Stark shift of 2-aminooxazole at 120 kV/cm

Treat 2-aminooxazole (SMILES Nc1ncco1) as a rigid rotor with principal axes a, b and c, ignoring nuclear spin and any torsion or inversion (whose tunnelling can average away a component of a real dipole). Its calculated dipole (B3LYP/def2-SVPD) is 0.94 D along the a axis, 1.32 D along the b axis and 0.88 D along the c axis. With no angular momentum about the field, a state is a function of the field's direction n = (x, y, z) in the frame (a, b, c). In GHz, with its rounded rotational constants, a coupling of 0.5034 per D·kV/cm and L = −i n×∇ on the unit sphere,

H = 9.35 L_x² + 3.91 L_y² + 2.76 L_z² − 56.8x − 79.7y − 53.2z.

Bound its lowest eigenvalue E, and how well 120 kV/cm orients the dipole. All claims are about this model, not about experiment.

Bounds, including derived ones and any figure marked "at least", are rounded outwards (lower ones down, upper ones up), and the field term's minimum is rounded down. Gaps and percentages come from the printed bounds.

The field term alone gives E ≥ −111.394. To use the kinetic energy, take Barta's bound E ≥ min Hψ/ψ with ψ = exp(k·n). The linear part of this local energy is (6.67k_x − 56.8)x + (12.11k_y − 79.7)y + (13.26k_z − 53.2)z, and the rest is −9.35(n×k)_x² − 3.91(n×k)_y² − 2.76(n×k)_z². Cancelling the linear part, with k ≈ (8.52, 6.58, 4.01), proves E ≥ −823, worse than before. The better choice k = (1.5, 1.74, 1.14) has

Hψ/ψ ≈ −46.795x − 58.629y − 38.084z − 13.438x² + 14.407xy + 13.372xz − 18.361y² + 37.093yz − 37.106z².

Add 48.69(x² + y² + z² − 1), which is zero, and complete the squares:

35.25(x + 0.2043y + 0.1897z − 0.6637)² + 28.86(y + 0.5954z − 0.8502)² + 0.08766(z + 0.02445)² − 85.077.

Done in exact fractions, this gives E ≥ −85.08.

From above, k = (1.9, 2.2, 1.4) has |⟨n⟩| = coth 2|k| − 1/(2|k|) = 0.845036, with |k| = 3.22645, and energy (0.845036/3.22645)(3.335·1.9² + 6.055·2.2² + 6.63·1.4² − 56.8·1.9 − 79.7·2.2 − 53.2·1.4). Hence E ≤ −79.46.

For a convergent ladder, keep the spherical harmonics up to J, and within the rest replace the field term by its minimum, about −111.394. That lowers H and leaves only shell J + 1 coupled; higher shells lie above 2.76(J + 2)(J + 3) − 111.394. At J = 0 the coupled levels solve E = −56.8²/[3(−104.7 − E)] − 79.7²/[3(−99.3 − E)] − 53.2²/[3(−98.1 − E)], and the bound is the least of all these.

J | lower | Ritz (upper) | gap/|E| | time
0 | −133 | 0 | 166% | 3 ms
1 | −118 | −59 | 74% | 4 ms
2 | −99 | −75 | 30% | 6 ms
3 | −83.2 | −79.1 | 5.1% | 7 ms
4 | −80.12 | −79.85 | 0.34% | 10 ms
5 | −79.960 | −79.945 | 0.019% | 10 ms
6 | −79.95324 | −79.95263 | 0.00076% | 10 ms
7 | −79.953001 | −79.952982 | 2.4×10⁻⁵% | 10 ms
8 | −79.952995 | −79.952994 | 1.3×10⁻⁶% | 20 ms

So the exponentials miss E by 6.4% from below and 0.62% from above, and the ladder passes them at J = 3 and J = 4. Second-order perturbation theory, −(56.8²/6.67 + 79.7²/12.11 + 53.2²/13.26)/3 = −407, is too low by at least 320. Harmonic libration about the field, with quanta 26.28 and 41.84, gives half their sum less 111.394, or −77.33, too high by at least 2.6. Taken alone, the dipole along a gives [−39.067, −39.066], the dipole along b gives [−52.357, −52.356] and the dipole along c gives [−30.327, −30.326]; their sum is too low by at least 41.

E is concave in the field, and its slope against the relative field is −√(56.8² + 79.7² + 53.2²)⟨cos⟩, for the angle between dipole and field. At 118.8 and 121.2 kV/cm it is at least −79.01036 and −80.8965, against at most −79.95299 midway. So (−79.01036 + 79.95299)/0.01 ≤ √(56.8² + 79.7² + 53.2²)⟨cos⟩ ≤ (−79.95299 + 80.8965)/0.01, and for 2-aminooxazole ⟨cos⟩ lies in [0.84621, 0.84701]. The last Ritz state has ⟨n⟩ = (0.483, 0.588, 0.377), uncertified, for a dipole along (0.51, 0.715, 0.478). The next eigenvalue of this H, 6.67 above E without a field, lies in [−53.76727, −53.76725] by the last row's matrices, which is 26.1857 to 26.1858 above it.

Gaps and ratios use the printed bounds unless stated. Intermediate decimals and uncertified values are each rounded from full precision. The comparisons with E use the table's best bounds, which are tighter than the worked exponentials'.